A spin glass with unequal bonds on the triangular lattice, repeating every 16 sites

The infinite triangular lattice consists of the integer points (x, y), with metric R² = x² + xy + y². Spins σ = ±1 have H = −Σ J σσ′, with bonds on the pairs at R² = 1. The couplings have periods (4,0) and (0,4). Counting x from 0 along each row, the rows y = 0 to 3 of a cell are abcd, efgh, ijkl, mnop. Two letters name a bond, which may cross into the next cell. Unless listed, J = 1.

Sample 1: J = −1 on bf, no; J = −2 on am; J = 2 on cf, ef, ei, fg, gk, jm, op; J = −3 on jn; J = 3 on cd, cp, dp, el, fj, jk.
Sample 2: J = −1 on ae, be, hl, jn, kl, lo, lp, mn; J = −2 on ab, dp, ei, hk, op; J = 2 on ad, an, bn, cp, ef, gh, gj, ip, jk, no; J = −3 on cg, co, fg; J = 3 on ah, am, cd, cf, dg, dh, il, jm, ko.
Sample 3: J = −1 on ab, cp, fi, fj, hl; J = −2 on cd, jm, ko; J = 2 on ah, bn, bo, ef, fg, gh, gk, il, ip, mp, no; J = −3 on an; J = 3 on co, ei, el, hk, kn, lo.
Sample 4: J = −1 on bc, cf, dh, el, hl, no; J = −2 on il, lo; J = 2 on ab, bn, bo, gk, ip, jm, lp, op; J = −3 on cp, fg; J = 3 on am, an, dg, dp, ei, fi, ij.

Bound each sample's ground-state energy per cell, E₀, over all configurations of the infinite lattice.

Per cell, E = −S + 2W, where S is the sum of the strengths |J|, and W is that sum over the broken (positive) terms. A loop with a negative product of J is frustrated: it must break a bond. If such loops are weighted so that those through each term add to at most its strength, their total weight is at most W. Those tried here repeat no letter, and loops must close in the infinite lattice.

Sample 1 has S = 70. Its shortest candidates have 3 terms (adm, amn, bcf, bef, bno, jkn, jmn, kno), and the best weights give W ≥ 5. Breaking ad, bf, bn, kn, mn in every cell would pay for these, but gives ahdm no break. Allowing up to 4, 5 terms (20, 48 candidates) gives 6, 7.
The certificate puts weight 1 on bef, jmn, jkn, ahdm, adpm, abcon, bnjko. So E₀ ≥ −70 + 2·7 = −56.
Setting σ = +1 on the whole cell breaks am, bf, jn, no, so W = 7 and E₀ = −56. The shortest loops proved 71% of W.

Sample 2 has S = 87. Its shortest candidates have 3 terms (abe, abn, aeh, amn, bco, bef, cdg, cdp, dmp, efi, ehl, eil, fgj, ghk, hkl, ilp, jkn, lop), and the best weights give W ≥ 16. Breaking ae, an, bc, bf, cd, dm, el, fi, fj, gk, jn, kl, lp in every cell would pay for these, but gives adpm no break. Allowing up to 4, 5, 6 terms (44, 96, 212 candidates) gives 18, 37/2, 19.
The certificate puts weight 2 on abn, cdg; 1 on aeh, bef, bco, eil, efi, fgj, ghk, hkl, jkn, lop, cdgf, adpim, dmjip, jkonm, ahgcpm. So E₀ ≥ −87 + 2·19 = −49.
Setting σ = −1 only on b, c, e, f, i, l, p breaks be, bn, bo, cd, eh, ei, fj, hk, ij, im, jn, lp, mn, mp, so W = 19 and E₀ = −49. The shortest loops proved 84% of W. A ground state can break terms with spare strength only at zero density, and here these are ad, ah, am, cf, co, cp, dh, fg, gj, il, jm, ko, no, op.

Sample 3 has S = 76. Its shortest candidates have 3 terms (abe, amn, cdg, cop, efi, ehl, fgj, hkl, ijm, jmn, klo, kno), and the best weights give W ≥ 10. Breaking ab, cg, cp, fi, fj, hl, ij, ko, mn in every cell would pay for these, but gives aebn no break. Allowing up to 4, 5 terms (38, 90 candidates) gives 23/2, 12.
The certificate puts weight 2 on kno; 1 on cop, cdg, efi, fgj, hkl, ijm, jmn, abeh, aefbn, cdplo. So E₀ ≥ −76 + 2·12 = −52.
Setting σ = −1 only on a, e, i, m, and reversing all spins with each step of (4,0), breaks be, cd, cp, ef, fj, hl, ij, ko, mn, so W = 12 and E₀ = −52. The shortest loops proved 83% of W. Strength is spare on ad, ah, am, an, bc, bn, bo, cf, co, dh, dm, ei, el, fg, gh, gk, hk, il, ip, jk, kn, lo, mp.

Sample 4 has S = 76. Its shortest candidates have 3 terms (adh, bco, bno, cdp, cop, dgh, fgj, hkl, ilp, klo, kno, lop), and the best weights give W ≥ 8. Breaking cd, co, dh, fj, kl, lp, no in every cell would pay for these, but gives cgdp no break. Allowing up to 4, 5 terms (28, 76 candidates) gives 10, 11.
The certificate puts weight 2 on ilp; 1 on adh, bco, cdp, hkl, kno, cgdp, fgkj, fgji, cfgdp. So E₀ ≥ −76 + 2·11 = −54.
Setting σ = +1 only on c, l breaks cd, cg, co, dh, fg, kl, lp, no, so W = 11 and E₀ = −54. The shortest loops proved 73% of W.

All this took 0.2 s, with the cell's loops already listed.